Nine quantum particles joined as a zigzag strip of seven triangles: bounds from springs

Nine distinguishable particles of mass 1 move in the one-dimensional continuum at zero total momentum. They are bonded along 12, 13, 23, 24, 34, 35, 45, 46, 56, 57, 67, 68, 78, 79, 89, and H = Σpᵢ²/2mᵢ + Σ_bonds v(r), with ħ = 1. Bound the ground-state energy E for v = ln r and v = r⁴.

Bounds are rounded outwards (lower ones down, upper ones up), and the constants in their formulas in the safe direction. Percentages come from the printed numbers.

If the kinetic energy is at least Σap², with each p conjugate to its bond, then E is at least the sum of the lowest levels e(a) of ap² + v. The naive split divides each particle's 1/2m equally among its bonds. Any springs kr²/2 on the bonds give a split that wastes nothing: if their ground state has ⟨r²⟩ = (1/2)D on a bond, then a = kD²/2 and p = Σₗ⟨rₗ·r⟩pₗ/⟨r²⟩ (optimized Hall–Post). In the tables D, a and e are rounded down in turn, and sums count each bond of a row. For k = 1 the normal modes' z = ω² solve (z⁴ − 14z³ + 66z² − 115z + 47)(z⁴ − 16z³ + 92z² − 223z + 189) = 0, and are 0.578, 1.94, 3.10, 3.60, 4.54, 4.69, 5.76, 5.78, so Σω = ΣD ≈ 14.91.
bonds | naive a | D | a
12, 89 | 1/4 + 1/6 = 5/12 | 1.09822 | 0.60304
13, 79 | 1/4 + 1/8 = 3/8 | 1.07256 | 0.57519
23, 78 | 1/6 + 1/8 = 7/24 | 0.96110 | 0.46185
24, 68 | 1/6 + 1/8 = 7/24 | 1.01058 | 0.51063
34, 67 | 1/8 + 1/8 = 1/4 | 0.92499 | 0.42780
35, 57 | 1/8 + 1/8 = 1/4 | 0.97840 | 0.47863
45, 56 | 1/8 + 1/8 = 1/4 | 0.92270 | 0.42568
46 | 1/8 + 1/8 = 1/4 | 0.97680 | 0.47706

For v = ln r, scaling gives e(a) ≥ −0.529838 + (ln a)/2. The best springs obey k ∝ 1/D, solved by iteration (0.08 s) and rounded.
bond | naive e | e at k = 1 | tuned k | D | a | e
12 (×2) | −0.9676 | −0.7828 | 0.76 | 1.23539 | 0.57995 | −0.8023
13 (×2) | −1.0203 | −0.8064 | 0.78 | 1.19694 | 0.55873 | −0.8209
23 (×2) | −1.1460 | −0.9161 | 0.92 | 1.02191 | 0.48037 | −0.8965
24 (×2) | −1.1460 | −0.8659 | 0.88 | 1.06747 | 0.50137 | −0.8751
34 (×2) | −1.2230 | −0.9544 | 0.98 | 0.95293 | 0.44495 | −0.9348
35 (×2) | −1.2230 | −0.8983 | 0.93 | 1.00897 | 0.47337 | −0.9038
45 (×2) | −1.2230 | −0.9569 | 1 | 0.93751 | 0.43946 | −0.9410
46 | −1.2230 | −0.8999 | 0.94 | 1.00078 | 0.47073 | −0.9066
Summing over bonds gives E ≥ −17.1208 (naive), −13.2615 (k = 1) and −13.2554 (tuned k). Parabolas α + 4.55 kr²/2 that touch v lie above it, so envelope theory gives Σα + (1/2)Σω ≤ −18.0056 + 7.0322 × √4.55, and E ≤ −3.0054. A Gaussian with variances sD has ⟨H⟩ ≤ 1.7581/s + 7.5 ln s − 9.1529, so E ≤ −12.5329 at s = 0.234. Write it as exp(−ρ²/4s). Any function of this hyperradius ρ sees at most −0.87905∇² + 15 ln ρ − 23.772 in 8 dimensions, the operator that reproduces those terms, so E ≤ −12.6815.
Thus −13.2554 ≤ E ≤ −12.6815. Relative to ⟨T⟩ = 7.5, the three splits fall short by 59%, 7.7% and 7.7%, and the envelope misses by 129%. Tuning the springs closes 1% of the gap left at k = 1.

For v = r⁴, scaling gives e(a) ≥ 1.06036 a^(2/3). The best springs obey k ∝ D, solved by iteration (0.1 s) and rounded.
bond | naive e | e at k = 1 | tuned k | D | a | e
12 (×2) | 0.591 | 0.75686 | 1 | 1.10973 | 0.61575 | 0.76746
13 (×2) | 0.551 | 0.73337 | 0.98 | 1.08999 | 0.58215 | 0.73928
23 (×2) | 0.466 | 0.63355 | 0.9 | 0.99859 | 0.44873 | 0.62150
24 (×2) | 0.466 | 0.67741 | 0.94 | 1.04946 | 0.51764 | 0.68360
34 (×2) | 0.420 | 0.60202 | 0.88 | 0.97327 | 0.41679 | 0.59164
35 (×2) | 0.420 | 0.64881 | 0.92 | 1.02578 | 0.48402 | 0.65367
45 (×2) | 0.420 | 0.60003 | 0.88 | 0.97438 | 0.41774 | 0.59254
46 | 0.420 | 0.64739 | 0.92 | 1.02527 | 0.48354 | 0.65324
Summing over bonds gives E ≥ 7.088 (naive), 9.95149 (k = 1) and 9.95262 (tuned k). Parabolas α + 1.7 kr²/2 that touch v lie below it, so envelope theory gives Σα + (1/2)Σω ≥ −2.339 + 7.192 × √1.7, and E ≥ 7.038. A Gaussian with variances sD has ⟨H⟩ ≤ 1.7982/s + 47.957 s², so E ≤ 10.154 at s = 0.266. Functions of its hyperradius see at most −0.89910∇² + 0.59947 ρ⁴ in 8 dimensions, so E ≤ 10.088.
Thus 9.95262 ≤ E ≤ 10.088. Relative to the best upper bound, the three splits fall short by 30%, 1.4% and 1.3%, and the envelope misses by 30%. Tuning the springs closes under 1% of the gap left at k = 1.